Quantum bond vibrations in a C₁₄H₈ skeleton with one four-membered ring, one five-membered ring, one six-membered ring and one seven-membered ring

In a Su–Schrieffer–Heeger model without Coulomb terms, 14 π electrons in all, each of spin ½, move on 14 carbon atoms, bonded along 1–2–3–4–5–6–7–8–9–10–11–12–13–14–5, 1–8, 2–7, 6–10. The one-electron matrix h has −t on each of the 17 bonds, and each t is the coordinate of its own untruncated oscillator, with the potential (t − 1)²/κ and the quantum ω. In units of an unstrained bond's hopping, κ = 1 and ω = 0.05. Enclose the ground energy E, counted from the free oscillators' zero-point energy.

Bounds are rounded outwards (lower ones down, upper ones up), and both terms of a bond's energy are rounded so as to lower it. The tables' gaps come from the printed numbers.

At t = 1, det(x + h) = x²(x¹² − 17x¹⁰ + 108x⁸ − 2x⁷ − 324x⁶ + 12x⁵ + 474x⁴ − 20x³ − 314x² + 10x + 71). The occupied Hückel levels are −2.601, −1.946, −1.733, −1.347, −1.038, −0.710, 0, which before rounding give −18.751. A Lewis structure that doubles 1–2, 3–4, 5–14, 6–7, 8–9, 10–11, 12–13, at t = 2, gives E ≤ −7·3 = −21.

At any geometry the electrons' energy is at least −tr|X|, with X = h − μ, and tr|X| ≤ tr(A + XA⁻¹X)/2 for every matrix A > 0. That is quadratic in the t's, so H lies above a set of softened harmonic oscillators. For μ = 0 and a diagonal A, each atom adds −A/2. A bond gains −ct², with c the mean of 1/A on its two atoms, and its ground energy is −c/(1 − κc) + (ω/2)(√(1 − κc) − 1).
A = 2.6, as in McClelland's bound, gives E ≥ −14·1.3 − 17(0.625 + 0.0054) = −28.9168. Better, take A = 2.4 on the eight atoms with two bonds and 2.8 on the six atoms with three bonds:
four bonds of type 2–2: c = 5/12, 1 − κc = 7/12, energy −0.7143 − 0.006
eight bonds of type 2–3: c = 65/168, 1 − κc = 103/168, energy −0.6311 − 0.0055
five bonds of type 3–3: c = 5/14, 1 − κc = 9/14, energy −0.5556 − 0.005
So E ≥ −(8·2.4 + 6·2.8)/2 − 4·0.7203 − 8·0.6366 − 5·0.5606 = −28.777.

From above, relaxing the bonds to t = 1 + κp, with p the bond order, moves the levels to −3.94, −2.98, −2.79, −2.10, −1.73, −1.34, −0.47, at an elastic cost of 6.064. From the unrounded levels, that determinant gives E ≤ −24.621, and mixing in states with one phonon and one electron–hole pair gives E ≤ −24.657 (20 ms). The unrounded levels' HOMO–LUMO gap goes from 0 to 0.965. The tables give upper minus lower bound relative to the upper bound's gain over Hückel, here 5.906. The choice A = |X|, with μ at the Fermi level, makes the inequality exact at one geometry. At the relaxed one its diagonal is 1.81, 2.32, 2.16, 2.11, 2.41, 2.41, 2.24, 2.34, 2.01, 2.38, 2.11, 2.13, 2.14, 2.10. The first two rows are worked above, and the last bound is a separate certificate with a full matrix A.
A | E ≥ | gap
a number | −28.9168 | 72%
by number of bonds | −28.777 | 70%
|X| with every t ≈ 1.55 | no bound: A is singular | undefined
|X| at the relaxed geometry | no bound: the oscillators are unstable | undefined
optimized (0.3 s) | −24.896 | 4.0%

The optimized A leaves frequencies of 0.02 to 0.81 times ω. Against the determinant it loses 0.275, 31% of that in the potential's minimum and 69% in zero-point energy, while the phonon admixture gains 0.036. Uncertified:
bonds | relaxed t | mean t in the lower bound
1–2 | 1.15 | 1.41
1–8 | 1.88 | 1.57
2–3 | 1.73 | 1.58
2–7 | 1.56 | 1.46
3–4 | 1.57 | 1.68
4–5 | 1.71 | 1.58
5–6 | 1.51 | 1.51
5–14 | 1.33 | 1.44
6–7 | 1.70 | 1.65
6–10 | 1.34 | 1.39
7–8 | 1.14 | 1.28
8–9 | 1.39 | 1.56
9–10 | 1.81 | 1.65
10–11 | 1.34 | 1.46
11–12 | 1.88 | 1.77
12–13 | 1.36 | 1.47
13–14 | 1.88 | 1.78

one change | range of relaxed t | E ≥, relaxed A | E ≥, optimized A | E ≤ | gap
ω = 0.03 | as above | unstable | −24.824 | −24.643 | 3.1%
ω = 0.3 | as above | unstable | −25.776 | −24.816 | 16%
ω = 0.5 | as above | unstable | −26.402 | −24.922 | 24%
ω = 1 | as above | unstable | −27.782 | −25.136 | 41%
κ = 0.1 | 1.02 to 1.08 | unstable | −19.416 | −19.325 | 16%
κ = 0.2 | 1.04 to 1.16 | unstable | −20.022 | −19.903 | 10%
κ = 0.3 | 1.06 to 1.25 | unstable | −20.624 | −20.484 | 8.1%
κ = 1.2 | 1.16 to 2.07 | unstable | −26.138 | −25.879 | 3.6%
κ = 1.5 | 1.18 to 2.37 | unstable | −28.020 | −27.734 | 3.2%